From DQ towards DQG, one inequality at a time: borepin (C₆H₇B), (6e, 7o)

The model geometry is planar C2v, with these bond lengths in Å: B–C1, B–C6 1.53; C1–C2, C5–C6 1.36; C2–C3, C4–C5 1.41; C3–C4 1.37; B–H1 1.18; C1–H2, C6–H7 1.09; C2–H3, C5–H6 1.09; C3–H4, C4–H5 1.09. Angles: C6–B–C1 123°, C2–C1–B 129°, H2–C1–B 117°, H3–C2–C1 118°, H4–C3–C2 114°. H is the Coulomb Hamiltonian of 6 electrons in the 7 natural orbitals of a ¹A₁ CASSCF/6-31G solution, with 21 inner orbitals (12 a₁, 9 b₂) kept full. This finite model is defined by its integrals in double precision, and its lower bounds say nothing about the continuum.

Orbitals (C2v labels; main atomic weights):
1 (b₁): π(C–C); C3/C4 2p 44%, C2/C5 2p 34%
2 (a₂): π(C–C); C2/C5 2p 55%, C1/C6 2p 36%
3 (b₁): π(B–C, C–C); C3/C4 2p 45%, C1/C6 2p 38%
4 (a₂): mixed π; C1/C6 2p 47%, C3/C4 2p 44%
5 (b₁): π*(C–C); C2/C5 2p 61%, C1/C6 2p 20%
6 (a₂): π*(C–C); C3/C4 2p 47%, C2/C5 2p 35%
7 (b₁): π*(B–C); B 2p 72%, C1/C6 2p 23%

The determinant Φ with occupations |2220000⟩ lies at −255.8440 hartree. E is H's lowest singlet eigenvalue, in millihartree (mEh) from there, and −E will be called the correlation energy. Starting from the DQ lower bound, how much does each short violated inequality of type G buy?

Energy bounds are rounded outwards (lower ones down, upper ones up). The gaps and percentages that follow come from the printed numbers.

⟨H⟩ is linear in the one- and two-electron density matrices (the moments), so its minimum under conditions that every state obeys is a lower bound, here certified in interval arithmetic. The minimizing moments are called the optimum. With annihilators a, occupations n = a†a and their total N, ⟨B†B⟩ ≥ 0 for any linear combination B of monomials aa (D), a†a† (Q) or a†a (G). The moments are spin-invariant, and obey the sum rules ⟨X(N − 6)⟩ = ⟨XS_z⟩ = 0 for X = 1 or a†a.

Full CI (254 ¹A₁ functions) gives a state Ψ with the leading weights |2220000⟩ 0.863, |2202000⟩ 0.031, |2111100⟩ 0.030, |1211010⟩ 0.018, |2020200⟩ 0.011, |1120110⟩ 0.011 and occupations 1.945, 1.904, 1.865, 0.144, 0.086, 0.048, 0.008. Ψ proves E ≤ −86.45 and is numerically exact, so a lower bound's gap to that is its own slack. DQ gives E ≥ −454.2, a gap of 425% of the correlation energy, and DQG gives E ≥ −97.90 (13%, in 0.2 s). Each step below finds a few monomials that expose a violation in the last optimum, imposes the condition on all their combinations (a small block of its matrix), and minimizes again. Progress is given as a share of the way from DQ to DQG. Moments are uncertified, and those of the DQ optimum include the occupations 0.999, 1.000, 0.995, 1.000, 0.992, 1.000, 0.013.

Step 1. The optimum violates G on orbitals 1 [π(C–C)] and 6 [π*(C–C)]. For B = a†₆↑a₁↑, B†B = n₁↑(1−n₆↑) = n₁↑ − n₁↑n₆↑ has the mean 0.958 in Ψ, but −0.395 in that optimum. Then E ≥ −453.4, up by 0.8, and 0.2% of the way.

Step 2. The optimum violates G on orbitals 3 [π(B–C, C–C)] and 4 [mixed π]. For B = a†₄↑a₃↑, B†B = n₃↑(1−n₄↑) = n₃↑ − n₃↑n₄↑ has the mean 0.905 in Ψ, but −0.383 in that optimum. Then E ≥ −453.2, up by 0.2, and 0.3% of the way.

Step 3. The optimum violates G on orbitals 1, 2 [π(C–C)] and 5, 6 [π*(C–C)]. Take B₁ = a†₁↑a₆↑ and B₂ = a†₂↓a₅↓.
rounded mean of | Ψ | after step 2
B₁†B₁ = (1−n₁↑)n₆↑ = n₆↑ − n₁↑n₆↑ | 0.009 | 0.000
B₂†B₂ = (1−n₂↓)n₅↓ = n₅↓ − n₂↓n₅↓ | 0.023 | −0.089
B₁†B₂ = a†₆↑a₁↑a†₂↓a₅↓ = −a†₂↓a†₆↑a₅↓a₁↑ | −0.007 | −0.488
The last column's −0.089 for B₂ is already impossible, and the cross term makes it worse. For B = B₁ + B₂, ⟨B†B⟩ = 0.000 − 0.089 − 2×0.488 = −1.065, against 0.018 in Ψ. Then E ≥ −452.4, up by 0.8, and 0.5% of the way.

Step 4. The optimum violates G on orbitals 1 [π(C–C)], 3 [π(B–C, C–C)], 4 [mixed π] and 6 [π*(C–C)]. Take B₁ = a†₆↓a₁↓ and B₂ = a†₄↑a₃↑.
rounded mean of | Ψ | after step 3
B₁†B₁ = n₁↓(1−n₆↓) = n₁↓ − n₁↓n₆↓ | 0.958 | 0.267
B₂†B₂ = n₃↑(1−n₄↑) = n₃↑ − n₃↑n₄↑ | 0.905 | 0.000
B₁†B₂ = a†₁↓a₆↓a†₄↑a₃↑ = −a†₁↓a†₄↑a₆↓a₃↑ | −0.009 | −0.610
In the last column B₂ has a mean square of about zero, which by Cauchy–Schwarz leaves no room for such a cross term. For B = B₁ + B₂, ⟨B†B⟩ = 0.267 + 0.000 − 2×0.610 = −0.953, against 1.845 in Ψ. Then E ≥ −451.5, up by 0.9, and 0.8% of the way.

Step 5. The optimum violates G on orbitals 1 [π(C–C)], 3 [π(B–C, C–C)], 4 [mixed π] and 6 [π*(C–C)]. Take B₁ = a†₆↓a₄↓ and B₂ = a†₁↑a₃↑.
rounded mean of | Ψ | after step 4
B₁†B₁ = n₄↓(1−n₆↓) = n₄↓ − n₄↓n₆↓ | 0.070 | −0.041
B₂†B₂ = (1−n₁↑)n₃↑ = n₃↑ − n₁↑n₃↑ | 0.025 | −0.066
B₁†B₂ = a†₄↓a₆↓a†₁↑a₃↑ = a†₁↑a†₄↓a₆↓a₃↑ | −0.024 | −0.428
The last column's −0.066 for B₂ is already impossible, and the cross term makes it worse. For B = B₁ + B₂, ⟨B†B⟩ = −0.041 − 0.066 − 2×0.428 = −0.963, against 0.047 in Ψ. Then E ≥ −451.1, up by 0.4, and 0.9% of the way.

Step 6. The optimum violates G on orbitals 3 [π(B–C, C–C)] and 4 [mixed π]. Take B₁ = a†₃↑a₄↑ and B₂ = a†₄↓a₃↓.
rounded mean of | Ψ | after step 5
B₁†B₁ = (1−n₃↑)n₄↑ = n₄↑ − n₃↑n₄↑ | 0.045 | 0.074
B₂†B₂ = n₃↓(1−n₄↓) = n₃↓ − n₃↓n₄↓ | 0.905 | 0.072
B₁†B₂ = a†₄↑a₃↑a†₄↓a₃↓ = a†₄↑a†₄↓a₃↓a₃↑ | −0.173 | −0.622
In the last column the cross term's size exceeds the Cauchy–Schwarz limit √(0.074×0.072) = 0.073. For B = B₁ + B₂, ⟨B†B⟩ = 0.074 + 0.072 − 2×0.622 = −1.098, against 0.604 in Ψ. Then E ≥ −433.6, up by 17.5, and 5.8% of the way.

Step 7. The optimum violates G on orbitals 2 [π(C–C)] and 5 [π*(C–C)]. Take B₁ = a†₅↓a₂↓ and B₂ = a†₂↑a₅↑.
rounded mean of | Ψ | after step 6
B₁†B₁ = n₂↓(1−n₅↓) = n₂↓ − n₂↓n₅↓ | 0.933 | 0.004
B₂†B₂ = (1−n₂↑)n₅↑ = n₅↑ − n₂↑n₅↑ | 0.023 | 0.003
B₁†B₂ = a†₂↓a₅↓a†₂↑a₅↑ = a†₂↑a†₂↓a₅↓a₅↑ | −0.109 | −0.691
In the last column the cross term's size exceeds the Cauchy–Schwarz limit √(0.004×0.003) = 0.003. For B = B₁ + B₂, ⟨B†B⟩ = 0.004 + 0.003 − 2×0.691 = −1.375, against 0.738 in Ψ. Then E ≥ −424.1, up by 9.5, and 8.4% of the way.

Step 8. The optimum violates G on orbitals 1 [π(C–C)] and 3 [π(B–C, C–C)]. Take B₁ = a†₃↓a₁↓ and B₂ = a†₁↑a₃↑.
rounded mean of | Ψ | after step 7
B₁†B₁ = n₁↓(1−n₃↓) = n₁↓ − n₁↓n₃↓ | 0.065 | 0.180
B₂†B₂ = (1−n₁↑)n₃↑ = n₃↑ − n₁↑n₃↑ | 0.025 | 0.178
B₁†B₂ = a†₁↓a₃↓a†₁↑a₃↑ = a†₁↑a†₁↓a₃↓a₃↑ | 0.014 | −0.497
In the last column the cross term's size exceeds the Cauchy–Schwarz limit √(0.180×0.178) = 0.179. For B = B₁ + B₂, ⟨B†B⟩ = 0.180 + 0.178 − 2×0.497 = −0.636, against 0.118 in Ψ. Then E ≥ −421.6, up by 2.5, and 9.1% of the way.

Step 9. The optimum violates G on orbitals 1, 2 [π(C–C)] and 5, 6 [π*(C–C)]. Take B₁ = a†₅↓a₆↓ and B₂ = a†₂↑a₁↑.
rounded mean of | Ψ | after step 8
B₁†B₁ = (1−n₅↓)n₆↓ = n₆↓ − n₅↓n₆↓ | 0.023 | 0.097
B₂†B₂ = n₁↑(1−n₂↑) = n₁↑ − n₁↑n₂↑ | 0.046 | −0.007
B₁†B₂ = a†₆↓a₅↓a†₂↑a₁↑ = a†₂↑a†₆↓a₅↓a₁↑ | −0.017 | −0.266
The last column's −0.007 for B₂ is already impossible, and the cross term makes it worse. For B = B₁ + B₂, ⟨B†B⟩ = 0.097 − 0.007 − 2×0.266 = −0.442, against 0.035 in Ψ. Then E ≥ −419.5, up by 2.1, and 9.7% of the way.

Step 10. The optimum violates G on orbitals 1, 2 [π(C–C)], 3 [π(B–C, C–C)], 4 [mixed π] and 5, 6 [π*(C–C)]. Take B₁ = a†₆↑a₁↑, B₂ = a†₃↑a₄↑ and B₃ = a†₂↑a₅↑.
rounded mean of | Ψ | after step 9
B₁†B₁ = n₁↑(1−n₆↑) = n₁↑ − n₁↑n₆↑ | 0.958 | 0.248
B₂†B₂ = (1−n₃↑)n₄↑ = n₄↑ − n₃↑n₄↑ | 0.045 | 0.185
B₃†B₃ = (1−n₂↑)n₅↑ = n₅↑ − n₂↑n₅↑ | 0.023 | 0.171
B₁†B₂ = a†₁↑a₆↑a†₃↑a₄↑ = −a†₁↑a†₃↑a₆↑a₄↑ | 0.026 | −0.320
B₁†B₃ = a†₁↑a₆↑a†₂↑a₅↑ = −a†₁↑a†₂↑a₆↑a₅↑ | 0.014 | −0.306
B₂†B₃ = a†₄↑a₃↑a†₂↑a₅↑ = −a†₂↑a†₄↑a₅↑a₃↑ | 0.012 | −0.224
For B = B₁ + B₂ + B₃, the last column gives ⟨B†B⟩ = 0.248 + 0.185 + 0.171 − 2×0.320 − 2×0.306 − 2×0.224 = −1.096, against 1.130 in Ψ. Then E ≥ −404.1, up by 15.4, and 14% of the way.

Some later steps, taken in the same way:
step | type | the block's lowest eigenvalue | E ≥ | of the way | gap over −E
15 | G | −0.14 | −383.6 | 20% | 344%
20 | G | −0.21 | −365.5 | 25% | 323%
30 | G | −0.11 | −340.3 | 32% | 294%
40 | G | −0.047 | −326.2 | 36% | 277%

At step 10, withdrawing the block of step 1, 2, 3, 4, 5, 6, 7, 8, 9 or 10 would cost under 0.1, under 0.1, 1.1, 0.6, 9.6, 2.9, 3.5, under 0.1, 0.3 or 15.4 mEh. After step 40, the whole matrix still has an eigenvalue of −1.4 in G.